Two-electron density-matrix bounds for H₂SiAlH with its H1–Al–Si–H2 dihedral at 0°, (6e, 7o)

The model geometry is Cs, with these bond lengths in Å: Al–Si 2.27; Al–H1 1.60; Si–H2, Si–H3 1.63. Angles: H2–Si–Al 56°, H1–Al–Si 156°. Dihedral: H2–Si–Al–H1 −50°. From there the two halves turn rigidly about Al–Si, until the dihedral H1–Al–Si–H2 is 0°. H is the Coulomb Hamiltonian of 6 electrons in the 7 natural orbitals of a singlet CASSCF/cc-pVDZ solution, with 12 inner orbitals kept full. This finite model is defined by its integrals in double precision, and its lower bounds say nothing about the continuum.

Orbitals (main atomic weights):
1: σ(Al–Si, Si–H3); H3 1s 33%, Si 3s 20%, Si 3p 18%
2: π(Al–Si); Si 3p 36%, Si 3s 25%, H3 1s 18%
3: mixed; Si 3p 48%, Si 3s 20%, Al 3s 19%
4: π*(Al–Si); Si 3p 50%, Al 3p 24%
5: σ*(Si–H3); Si 3p 68%, H3 1s 17%
6: nonbonding; Al 3p 40%, H3 1s 14%, non-valence 27%
7: σ*(Al–Si, Si–H); Si 3p 28%, H3 1s 11%, Al 3p 9%, non-valence 34%

The determinant Φ with occupations |2220000⟩ lies at −532.5078 hartree. E is H's lowest singlet eigenvalue, in millihartree (mEh) from there, and −E will be called the correlation energy. How closely does each positivity condition bound E, and what does it forbid?

Energy bounds are rounded outwards (lower ones down, upper ones up). The gaps and percentages that follow come from the printed numbers, and are rounded down where marked ≥.

⟨H⟩ is linear in the one- and two-electron density matrices (the moments), so its minimum under conditions that every state obeys is a lower bound, here certified in interval arithmetic. The minimizing moments are called the optimum. With annihilators a, occupations n = a†a and their total N, ⟨B†B⟩ ≥ 0 for any linear combination B of monomials aa (D), a†a† (Q) or a†a (G). For aaa (T1) or a†aa (T2), the three-electron terms cancel in ⟨B†B + BB†⟩ ≥ 0. The moments are spin-invariant, and obey the sum rules ⟨X(N − 6)⟩ = ⟨XS_z⟩ = 0 for X = 1 or a†a. So the 6 electrons form 6 singlet and 9 triplet pairs, and the 8 holes 10 and 18. The 665 distinct moments fill blocks of these sizes.
operators | size
D, Q, spin 0 | 28
D, Q, spin 1 | 21
G, spin 0 | 49
G, spin 1 | 49
T1, spin 1/2 | 112
T1, spin 3/2 | 35
T2, spin 1/2 | 343
T2, spin 3/2 | 147

H couples Φ by V = 75 mEh to a function with occupations |2202000⟩ that lies Δ = 501 above it, so those two alone reach about Δ/2 − √(V² + Δ²/4) = −11. Full CI (490 singlet functions) gives a state Ψ with the leading weights |2220000⟩ 0.930, |2202000⟩ 0.017, |2111010⟩ 0.0039, |2020200⟩ 0.0037, |2110200⟩ 0.0032, |2022000⟩ 0.0028 and occupations 1.976, 1.951, 1.929, 0.062, 0.037, 0.026, 0.019. Ψ proves E ≤ −59.999 and is numerically exact, so a lower bound's gap to that is its own slack. Among cheaper upper bounds, CISD (91 functions) gives −57.0, CISDT (255 functions) gives −57.9 and CISDTQ (420 functions) gives −59.964.

In the ladder, Pauli caps each spin orbital at one electron. An eigenvalue is the least value of a condition's mean square over B with coefficients of norm 1, and the last column has those below −10⁻⁵ of the next two conditions, at each optimum.
conditions | E ≥ | gap | gap over −E | seconds | eigenvalues
D | −1324 | 1264.001 | 2107% | 0.1 | Q −2.0, G −6.0
D+Pauli | −918 | 858.001 | 1430% | 0.2 | Q −0.99, G −3.0
DQ | −229.3 | 169.301 | 282% | 0.2 | G −0.73, T1 −0.21
DG | −77.08 | 17.081 | 28% | 0.3 | Q −0.035, T1 −0.035
DQG | −73.19 | 13.191 | 22% | 0.3 | T1 −0.015, T2 −0.021
DQG+T1 | −63.66 | 3.661 | 6.1% | 0.6 | T2 −0.0043
DQG+T2 | −60.330 | 0.331 | 0.55% | 4.0 | T1 −0.00002
DQG+T1+T2 | −60.330 | 0.331 | 0.55% | 4.2 | –

D alone lets orbital 1 [σ(Al–Si, Si–H3)] hold 2.59 electrons, and Pauli closes 32% of the D gap.

The D+Pauli optimum violates Q, for example on orbitals 1 [σ(Al–Si, Si–H3)] and 2 [π(Al–Si)]. Take B₁ = a†₂↑a†₂↓ and B₂ = a†₁↑a†₁↓.
rounded mean of | Ψ | D+Pauli
B₁†B₁ = (1−n₂↑)(1−n₂↓) = 1 − n₂↑ − n₂↓ + n₂↑n₂↓ | 0.012 | 0.363
B₂†B₂ = (1−n₁↑)(1−n₁↓) = 1 − n₁↑ − n₁↓ + n₁↑n₁↓ | 0.005 | 0.006
B₁†B₂ = a₂↓a₂↑a†₁↑a†₁↓ = a†₁↑a†₁↓a₂↓a₂↑ | 0.007 | −0.861
In the last column the cross term's size exceeds the Cauchy–Schwarz limit √(0.363×0.006) = 0.047. For B = B₁ + B₂, ⟨B†B⟩ = 0.363 + 0.006 − 2×0.861 = −1.353, against 0.031 in Ψ. In all, Q closes 80% of the D+Pauli gap. Imposing this 2×2 block alone gives E ≥ −880, or 5.5% of the gain from Q. All of Q on these 2 orbitals gives E ≥ −780, or 20% of that gain.

The DQ optimum violates G, for example on orbitals 5 [σ*(Si–H3)] and 6 [nonbonding]. Take B₁ = a†₆↓a₅↓ and B₂ = a†₅↑a₆↑.
rounded mean of | Ψ | DQ
B₁†B₁ = n₅↓(1−n₆↓) = n₅↓ − n₅↓n₆↓ | 0.017 | 0.010
B₂†B₂ = (1−n₅↑)n₆↑ = n₆↑ − n₅↑n₆↑ | 0.012 | −0.005
B₁†B₂ = a†₅↓a₆↓a†₅↑a₆↑ = a†₅↑a†₅↓a₆↓a₆↑ | 0.007 | 0.054
The last column's −0.005 for B₂ is already impossible, and the cross term makes it worse. For B = B₁ − B₂, ⟨B†B⟩ = 0.010 − 0.005 − 2×0.054 = −0.103, against 0.015 in Ψ. In all, G closes 92% of the DQ gap. Imposing this 2×2 block alone gives E ≥ −226.9, or 1.5% of the gain from G. All of G on these 2 orbitals gives E ≥ −226.0, or 2.1% of that gain.

The DG optimum violates Q, for example on orbitals 2 [π(Al–Si)], 3 [mixed] and 4 [π*(Al–Si)]. Take B₁ = a†₄↑a†₄↓, B₂ = a†₃↑a†₃↓ and B₃ = a†₂↑a†₂↓.
rounded mean of | Ψ | DG
B₁†B₁ = (1−n₄↑)(1−n₄↓) = 1 − n₄↑ − n₄↓ + n₄↑n₄↓ | 0.963 | 0.957
B₂†B₂ = (1−n₃↑)(1−n₃↓) = 1 − n₃↑ − n₃↓ + n₃↑n₃↓ | 0.024 | 0.029
B₃†B₃ = (1−n₂↑)(1−n₂↓) = 1 − n₂↑ − n₂↓ + n₂↑n₂↓ | 0.012 | 0.017
B₁†B₂ = a₄↓a₄↑a†₃↑a†₃↓ = a†₃↑a†₃↓a₄↓a₄↑ | −0.128 | −0.153
B₁†B₃ = a₄↓a₄↑a†₂↑a†₂↓ = a†₂↑a†₂↓a₄↓a₄↑ | −0.053 | −0.073
B₂†B₃ = a₃↓a₃↑a†₂↑a†₂↓ = a†₂↑a†₂↓a₃↓a₃↑ | 0.012 | −0.002
For B = B₁ + 4B₂ + 3B₃, the last column gives ⟨B†B⟩ = 0.957 + 16×0.029 + 9×0.017 − 8×0.153 − 6×0.073 − 24×0.002 = −0.136, against 0.401 in Ψ. In all, Q closes 23% of the DG gap. Imposing this 3×3 block alone gives E ≥ −77.02, or 1.5% of the gain from Q. All of Q on these 3 orbitals gives E ≥ −76.98, or 2.6% of that gain.

The DQG optimum violates T1, for example on orbitals 1 [σ(Al–Si, Si–H3)], 2 [π(Al–Si)], 5 [σ*(Si–H3)], 6 [nonbonding] and 7 [σ*(Al–Si, Si–H)]. Take B₁ = a₇↑a₂↑a₁↑, B₂ = a₆↑a₂↑a₁↑ and B₃ = a₅↑a₂↑a₁↑ (braces are anticommutators).
rounded mean of | Ψ | DQG
{B₁†, B₁} = n₁↑n₂↑n₇↑ + (1−n₁↑)(1−n₂↑)(1−n₇↑) = 1 − n₁↑ − n₂↑ − n₇↑ + n₁↑n₂↑ + n₁↑n₇↑ + n₂↑n₇↑ | 0.0038 | 0.0067
{B₂†, B₂} = n₁↑n₂↑n₆↑ + (1−n₁↑)(1−n₂↑)(1−n₆↑) | 0.0031 | 0.0062
{B₃†, B₃} = n₁↑n₂↑n₅↑ + (1−n₁↑)(1−n₂↑)(1−n₅↑) | 0.0054 | 0.0025
{B₁†, B₂} = [n₁↑n₂↑ − (1−n₁↑)(1−n₂↑)]a†₇↑a₆↑ = −(1 − n₁↑ − n₂↑)a†₇↑a₆↑ | 0.0007 | 0.0025
{B₁†, B₃} = [n₁↑n₂↑ − (1−n₁↑)(1−n₂↑)]a†₇↑a₅↑ = −(1 − n₁↑ − n₂↑)a†₇↑a₅↑ | −0.0019 | −0.0042
{B₂†, B₃} = [n₁↑n₂↑ − (1−n₁↑)(1−n₂↑)]a†₆↑a₅↑ = −(1 − n₁↑ − n₂↑)a†₆↑a₅↑ | 0.0018 | 0.0028
For B = B₁ − B₂ + B₃, the last column gives ⟨B†B + BB†⟩ = 0.0067 + 0.0062 + 0.0025 − 2×0.0025 − 2×0.0042 − 2×0.0028 = −0.0036, against 0.0035 in Ψ. In all, T1 closes 72% of the DQG gap. Imposing this 3×3 block alone gives E ≥ −73.14, or 0.5% of the gain from T1. All of T1 on these 5 orbitals gives E ≥ −72.00, or 12% of that gain.

The DQG optimum violates T2, for example on orbitals 1 [σ(Al–Si, Si–H3)], 2 [π(Al–Si)], 5 [σ*(Si–H3)] and 6 [nonbonding]. Take B₁ = a†₅↓a₆↑a₁↑ and B₂ = a†₁↓a₂↑a₁↑.
rounded mean of | Ψ | DQG
{B₁†, B₁} = n₁↑(1−n₅↓)n₆↑ + (1−n₁↑)n₅↓(1−n₆↑) = n₅↓ − n₁↑n₅↓ + n₁↑n₆↑ − n₅↓n₆↑ | 0.0112 | 0.0154
{B₂†, B₂} = n₁↑(1−n₁↓)n₂↑ + (1−n₁↑)n₁↓(1−n₂↑) | 0.0035 | 0.0000
{B₁†, B₂} = [n₁↑ + (1−n₁↑)]a†₁↓a†₆↑a₅↓a₂↑ = a†₁↓a†₆↑a₅↓a₂↑ | 0.0027 | 0.0034
In the last column B₂ has a mean square of about zero, which by Cauchy–Schwarz leaves no room for such a cross term. For B = B₁ − 3B₂, ⟨B†B + BB†⟩ = 0.0154 + 9×0.0000 − 6×0.0034 = −0.0050, against 0.0265 in Ψ. In all, T2 closes 97% of the DQG gap. Imposing this 2×2 block alone gains next to nothing. All of T2 on these 4 orbitals gives E ≥ −72.96, or 1.8% of the gain from T2.

T2 closes 91% of the DQG+T1 gap. Its eigenvalue −0.0043 at that optimum belongs to B = 0.27 a†₃↓a₄↓a₃↑ + 0.25 n₄↑a₃↑ + 0.23 a†₄↑a₇↑a₃↑ + 0.20 a†₄↓a₄↑a₃↓ − 0.19 n₃↑a₄↑ + …

The optima's moments, here and above, are uncertified. In this selection, n with no arrow counts both spins, and S is an orbital's spin.
rounded mean of | Ψ | DQG+T1+T2 | DQG+T1 | DQG | DQ
n₁ | 1.976 | 1.975 | 1.973 | 1.962 | 1.831
n₂ | 1.951 | 1.950 | 1.945 | 1.938 | 1.765
n₃ | 1.929 | 1.928 | 1.922 | 1.916 | 1.740
n₄ | 0.062 | 0.063 | 0.069 | 0.074 | 0.213
n₅ | 0.037 | 0.037 | 0.041 | 0.046 | 0.191
n₆ | 0.026 | 0.027 | 0.030 | 0.038 | 0.160
n₇ | 0.019 | 0.020 | 0.020 | 0.026 | 0.100
a†₄↑a†₄↓a₃↓a₃↑ | −0.128 | −0.128 | −0.133 | −0.141 | −0.295
a†₅↑a†₅↓a₂↓a₂↑ | −0.061 | −0.062 | −0.068 | −0.066 | −0.154
a†₄↑a†₄↓a₂↓a₂↑ | −0.053 | −0.053 | −0.054 | −0.066 | −0.121
S₂·S₃ | −0.006 | −0.006 | −0.006 | −0.004 | 0.014
S₁·S₂ | −0.005 | −0.005 | −0.005 | −0.005 | 0.002

So −60.330 ≤ E ≤ −59.999. CISD provably holds at least 57.0/73.19 ≥ 77.8% of the correlation energy by DQG, and 57.0/60.330 ≥ 94.4% by DQG+T1+T2.